Testing the harmonic approximation for a quadratic-plus-quartic potential in two dimensions

(a) A particle in two dimensions has H = −∇² + V with V = r⁴ + r²/4 (ħ²/2m = 1). E₀ is its lowest energy with angular momentum ℓ = 1. Let C be the estimate of E₀ from the harmonic approximation at the minimum of V. Prove or refute the claim E₀ ≥ C.
(b) As in (a), with V = 9r⁴ + r²/4.

Bounds are rounded outwards (lower ones down, upper ones up). Gaps and percentages come from the rounded numbers as printed.

(a) Writing ψ = re^(iθ)f(r) makes f a radial function in 4 dimensions, with ∇²f = f″ + 3f′/r and weight r³.

V is least at r = 0, where V ≈ (1/4)r², a 4-dimensional oscillator. So C = 4(1/2) = 2.

For real W(r), integrating ‖f′ + Wf‖² by parts gives H = A†A + U, with A = d/dr + W and U = V + div W − W², where div W = W′ + 3W/r (it is enough to treat f that vanish near r = 0). As A†A ≥ 0, E₀ ≥ inf U, and a number lies under U if the difference can be written with no negative term. With W = ar, U = r⁴ + (1/4 − a²)r² + 4a, and inf U is largest near a = 1.64. For W = 3r/2,
  div W = 6 and W² = 9r²/4
  U = r⁴ − 2r² + 6
  U − 5 = r⁴ − 2r² + 1 = (r² − 1)² ≥ 0
so E₀ ≥ 5. That exceeds C, so the claim is true here.

Upper bound. The mean energy of any trial state is at least E₀. The state f = e^(−ar²/2) has ⟨rⁿ⁺²⟩/⟨rⁿ⟩ = (n + 4)/(2a), and kinetic energy 2a. So ⟨H⟩ = 2a + 6/a² + 1/(2a), which has a minimum near a = 1.86, and a = 7/4 gives E₀ ≤ 7/2 + 96/49 + 2/7 = 563/98 < 5.745.

A more flexible state does better. Take f = (1 + 3r²/4)φ with φ = e^(−5r²/4), so that f′/φ = −15r³/8 − r. Averaging over the normalized φ², ⟨rⁿ⁺²⟩/⟨rⁿ⟩ = (n + 4)/5, so ⟨r²⟩ = 4/5, ⟨r⁴⟩ = 24/25, ⟨r⁶⟩ = 192/125 and ⟨r⁸⟩ = 384/125. Then
  norm = ⟨9r⁴/16 + 3r²/2 + 1⟩ = 27/50 + 6/5 + 1 = 137/50
  kinetic = ⟨225r⁶/64 + 15r⁴/4 + r²⟩ = 27/5 + 18/5 + 4/5 = 49/5
  potential = ⟨9r⁸/16 + 105r⁶/64 + 11r⁴/8 + r²/4⟩ = 216/125 + 63/25 + 33/25 + 1/5 = 721/125
and E₀ ≤ (49/5 + 721/125)/(137/50) = 3892/685 < 5.682.

So 5.000 ≤ E₀ ≤ 5.682, a gap of 12% of the height above the bottom of the well. Numerically (uncertified) E₀ ≈ 5.6720. On the same scale the lower bound misses it by 12%, and the upper bounds 5.745 and 5.682 by 1.3% and 0.18%. C = 2 lies below the numerical E₀ by 65% of that scale.

(b) V is least at r = 0, where V ≈ (1/4)r², a 4-dimensional oscillator. So C = 4(1/2) = 2.

With W = ar, U = 9r⁴ + (1/4 − a²)r² + 4a, and inf U is largest near a = 3.33. For W = 3r,
  div W = 12 and W² = 9r²
  U = 9r⁴ − 35r²/4 + 12
  U − 39/4 = 9r⁴ − 35r²/4 + 9/4 = 9(r² − 1/2)² + r²/4 ≥ 0
so E₀ ≥ 39/4 = 9.75. That exceeds C, so the claim is true here.

Upper bound. The state f = e^(−ar²/2) has ⟨rⁿ⁺²⟩/⟨rⁿ⟩ = (n + 4)/(2a), and kinetic energy 2a. So ⟨H⟩ = 2a + 54/a² + 1/(2a), which has a minimum near a = 3.80, and a = 4 gives E₀ ≤ 8 + 27/8 + 1/8 = 23/2 = 11.5.

A more flexible state does better. Take f = (1 + r²)φ with φ = e^(−5r²/2), so that f′/φ = −5r³ − 3r. Averaging over the normalized φ², ⟨rⁿ⁺²⟩/⟨rⁿ⟩ = (n + 4)/10, so ⟨r²⟩ = 2/5, ⟨r⁴⟩ = 6/25, ⟨r⁶⟩ = 24/125 and ⟨r⁸⟩ = 24/125. Then
  norm = ⟨r⁴ + 2r² + 1⟩ = 6/25 + 4/5 + 1 = 51/25
  kinetic = ⟨25r⁶ + 30r⁴ + 9r²⟩ = 24/5 + 36/5 + 18/5 = 78/5
  potential = ⟨9r⁸ + 73r⁶/4 + 19r⁴/2 + r²/4⟩ = 216/125 + 438/125 + 57/25 + 1/10 = 1903/250
and E₀ ≤ (78/5 + 1903/250)/(51/25) = 5803/510 < 11.38.

So 9.75 ≤ E₀ ≤ 11.38, a gap of 14% of the height above the bottom of the well. Numerically (uncertified) E₀ ≈ 11.355. On the same scale the lower bound misses it by 14%, and the upper bounds 11.50 and 11.38 by 1.3% and 0.22%. C = 2 lies below the numerical E₀ by 82% of that scale.